Cutting an open chain of 15 sites into fragments: lower bounds in the Hubbard model

The 15 sites have one orbital each, and the 14 bonds are 1–2–…–15. The Hamiltonian is H = −t Σ hᵢⱼ + U Σ nᵢ↑nᵢ↓, where hᵢⱼ = Σσ (c†ᵢσ cⱼσ + h.c.) hops along a bond. Here t = 1 and U = 8, so energies are in units of t.

We bound E₀, the lowest energy of this finite lattice model with 15 electrons, using interacting pieces of at most four sites.

Bounds are rounded outwards (lower ones down, upper ones up, after a tiny safety margin that can shift even round values). Gaps and percentages come from the printed numbers.

From above, the best determinant found gives −3.449 and a matrix-product state of bond dimension 200 gives E₀ ≤ −4.685, with a hopping energy of −8.88. For a lower bound, put xᵢ = nᵢ − 1 and qᵢ = xᵢ²/2. Since Σxᵢ = 0, the on-site terms equal 8Σqᵢ. If H is cut into pieces, E₀ is at least the sum of their lowest eigenvalues, each taken over all electron numbers N and spins S (Anderson's bound).

Start with the stars (a site and its neighbours). A piece that lies inside a larger one is dropped. Each term is shared equally among those of the 13 pieces that contain it. Like pieces share a row.

piece | how many | N, S | energy ≥
−h₁₂ − (1/2)h₂₃ + 8q₁ + 4q₂ + (8/3)q₃ | 2 | 3, 1/2 | −0.69941
−(1/2)(h₂₃ + h₃₄) + 4q₂ + (8/3)(q₃ + q₄) | 2 | 3, 1/2 | −0.45751
−(1/2)(h₃₄ + h₄₅) + (8/3)(q₃ + q₄ + q₅) | 9 | 3, 1/2 | −0.49876

So E₀ ≥ −2×0.69941 − 2×0.45751 − 9×0.49876 = −6.80268. The pieces' ground states disagree: ⟨h₂₃⟩ is 0.47 in {1, 2, 3} but 0.69 in {2, 3, 4} (the symmetry-averaged trial state has 0.50), and ⟨q₃⟩ is 0.016 in {1, 2, 3} but 0.062 in {2, 3, 4} (the trial state has 0.035). Moving a little of a term to the piece where it contributes the higher energy raises the sum.

The next table tunes the shares, then adds a free-electron piece that spans the whole graph (its minimum is −Σ|one-electron levels|), and then lets overlapping pieces trade terms Sᵢ·Sⱼ, xᵢxⱼ and longer hops that cancel in the sum.

pieces | how many | sites in each | equal | tuned | free piece | trades | gap/hopping energy | seconds
bonds | 14 | 2 | −11.153 | −11.037 | −10.974 | −10.974 | 71% | 0.4
stars | 13 | 3 | −6.803 | −5.636 | −5.636 | −5.582 | 10% | 0.8
connected sets of four | 12 | 4 | −6.583 | −5.181 | −5.181 | −5.148 | 5.2% | 2.1

For the connected sets of four, the three steps remove 74%, 0% and 2% of the equal shares' gap.

Here is a whole certificate on the connected sets of four, with the shares from the column “tuned” rounded. Copies are images under the twofold symmetry of H. A piece's slack is its mean in the symmetry-averaged trial state less its bound.

piece | copies | N, S | energy ≥ | slack
−(h₁₂ + h₂₃) − 0.4h₃₄ + 8(q₁ + q₂) + 7q₃ − 0.2q₄ | 2 | 4, 0 | −0.877 | 0.034
0.05(q₃ + q₄) | 2 | 2, 0 or 2, 1 | −0.001 | 0.005
−0.6h₃₄ − 0.9h₄₅ − 0.35h₅₆ + 0.95q₃ + 8.2q₄ + 5.9q₅ − 0.15q₆ | 2 | 4, 0 | −0.693 | 0.083
−0.1h₄₅ − 0.25h₅₆ − 0.15h₆₇ − 0.05q₄ + 1.5q₅ + 2.2q₆ + 0.2q₇ | 2 | 4, 0 | −0.196 | 0.027
−0.4h₅₆ − 0.65h₆₇ − 0.25h₇₈ + 0.6q₅ + 6q₆ + 4.35q₇ − 0.1q₈ | 2 | 4, 0 | −0.470 | 0.060
−0.2h₆₇ − 0.45h₇₈ − 0.3h₈₉ − 0.05q₆ + 3.05q₇ + 4.1q₈ + 0.4q₉ | 2 | 4, 0 | −0.365 | 0.050

So E₀ ≥ −2×0.877 − 2×0.001 − 2×0.693 − 2×0.196 − 2×0.470 − 2×0.365 = −5.204. The slacks of all copies add up to 0.518, which is this certificate's gap up to rounding, and 32% of that lies in the piece on {3, 4, 5, 6} and its image. The best entry in the table of all the cuts gives −5.148 ≤ E₀ ≤ −4.685.